²⁴O in the d5/2–s1/2–d3/2 shell model with a surface delta force

²⁴O is modelled as eight neutrons outside an inert ¹⁶O core, in the finite basis of the orbits 0d5/2, 1s1/2 and 0d3/2 at ε = 0, 0.9 and 5.1 MeV. They interact only through the surface delta force −4πA δ(Ω₁₂), with all radial integrals set to 1 and A = 0.7 MeV. Bound the ground-state energy E, the lowest of 81 levels.

After allowing for any numerical error, bounds are rounded outwards (lower ones down, upper ones up). Gaps come from the printed numbers.

Diagonal elements of the interaction V, in MeV:
d5/2–d5/2, J = 0, 2, 4: −2.10, −0.48, −0.20
d5/2–s1/2, J = 2, 3: −0.84, 0
d5/2–d3/2, J = 1…4: 0, −0.24, 0, −0.80
s1/2–s1/2, J = 0: −0.70
s1/2–d3/2, J = 1, 2: 0, −0.56
d3/2–d3/2, J = 0, 2: −1.40, −0.28
Between J = 0 pairs in d5/2, s1/2, d3/2, V ≈ [−2.10, −1.21, −1.71; −1.21, −0.70, −0.99; −1.71, −0.99, −1.40].

Average over all determinants of (d5/2)⁶ (s1/2)². Pair counts times means of the unrounded V are 15·(−0.420) for d5/2–d5/2, 12·(−0.350) for d5/2–s1/2 and 1·(−0.700) for s1/2–s1/2. With Σε = 1.8, this centroid, which E can't exceed, is about −9.40.

H is the sum over 28 pairs of V + (ε₁ + ε₂)/7, whose lowest eigenvalues are at least −3.765 (J = 0), −2.000 (J = 2), −0.541 (J = 4) and 0.046 (J = 2). So E ≥ 28·(−3.765) ≥ −105.42. By Yang's bound one pair state holds at most 8·6/(2·12) = 2 pairs, so filling the multiplets gives E ≥ 2·(−3.765) + 10·(−2.000) + 16·(−0.541) ≥ −36.19.

Minimizing ⟨H⟩ over two-body density matrices that obey necessary conditions gives a lower bound. Coupled to good angular momentum, the matrix has 30 entries. D, Q and G require ⟨O†O⟩ ≥ 0 for O = aa, a†a† and a†a, and T1 and T2 require ⟨O†O + OO†⟩ ≥ 0 for a†a†a† and a†a†a, in blocks labelled by the rank of O. Where a row's optimum clearly violates a block not yet imposed, one is named.
conditions | blocks, largest size | E ≥ | gap | violated eigenvalue | time
D | 5, 5 | −105.4079 | 2270% | G(1): −4.9 | 20 ms
DQ | 10, 5 | −21.3745 | 269% | G(1): −1.0 | 20 ms
DG | 11, 8 | −10.1870 | 2.9% | Q(0): −0.032 | 40 ms
DQG | 16, 8 | −10.1062 | 1.0% | T2(1/2): −0.0046 | 60 ms
+T1 | 22, 10 | −10.1056 | 0.99% | T2(1/2): −0.0049 | 90 ms
+T2 | 29, 32 | −10.0658 | 0.043% | – | 0.2 s
From above, Hartree–Fock (50 ms) gives −9.3999, seniority 0 (5 states, 2 ms) gives −9.9525 and diagonalization (81 states, 9 ms) gives −10.0640. So −10.0658 ≤ E ≤ −10.0640 MeV, with the lower bound from the +T2 row, whose own certificate isn't printed. Gaps to that upper bound are shares of 4.20 MeV, the depth of V's lowest eigenvalue.

In the trial state, the DQG certificate's squares make up its gap of 0.0422 MeV (G 56%, Q 44%). Of its 6 G blocks, these matter most. Listed, from unrounded values, are the lowest eigenvalue at the DQ optimum, the MeV lost if the block is dropped, its squares' value in the trial state, and the main transitions in its leading square.
block | eigenvalue | loss | value | transitions
(1) | −1.00 | 0.50 | 0.01 | 77% d5/2→d5/2, 11% d3/2→d3/2, 9% d3/2→d5/2
(2) | −0.77 | 0.084 | 0.003 | 71% d3/2→d5/2, 25% d3/2→s1/2
(3) | −1.00 | 0.022 | 0.01 | 38% s1/2→d5/2, 29% d5/2→d5/2, 27% d5/2→s1/2

The orbits' occupations (uncertified), and the number of pairs in the fullest J = 0 state, with I the total spin:
optimum | d5/2 | s1/2 | d3/2 | pairs | ⟨I²⟩
DQ | 4.60 | 1.40 | 2.00 | 6.26 | −40.4
DQG | 5.88 | 1.95 | 0.17 | 1.11 | 0.0
+T1 | 5.88 | 1.95 | 0.17 | 1.11 | 0.0
+T2 | 5.89 | 1.95 | 0.16 | 1.09 | 0.0
Hartree–Fock | 6.00 | 2.00 | 0 | 1.00 | 0
seniority 0 | 5.90 | 1.95 | 0.15 | 1.11 | 0
diagonalization | 5.90 | 1.95 | 0.15 | 1.09 | 0

With ⟨H⟩ ≤ −10.06 added, the last rung proves that the lowest state has, on average, 5.87 to 5.92 nucleons in d5/2, 1.93 to 1.97 in s1/2 and 0.12 to 0.19 in d3/2. So d5/2 holds at least 0.08 fewer than the 6 of simple filling.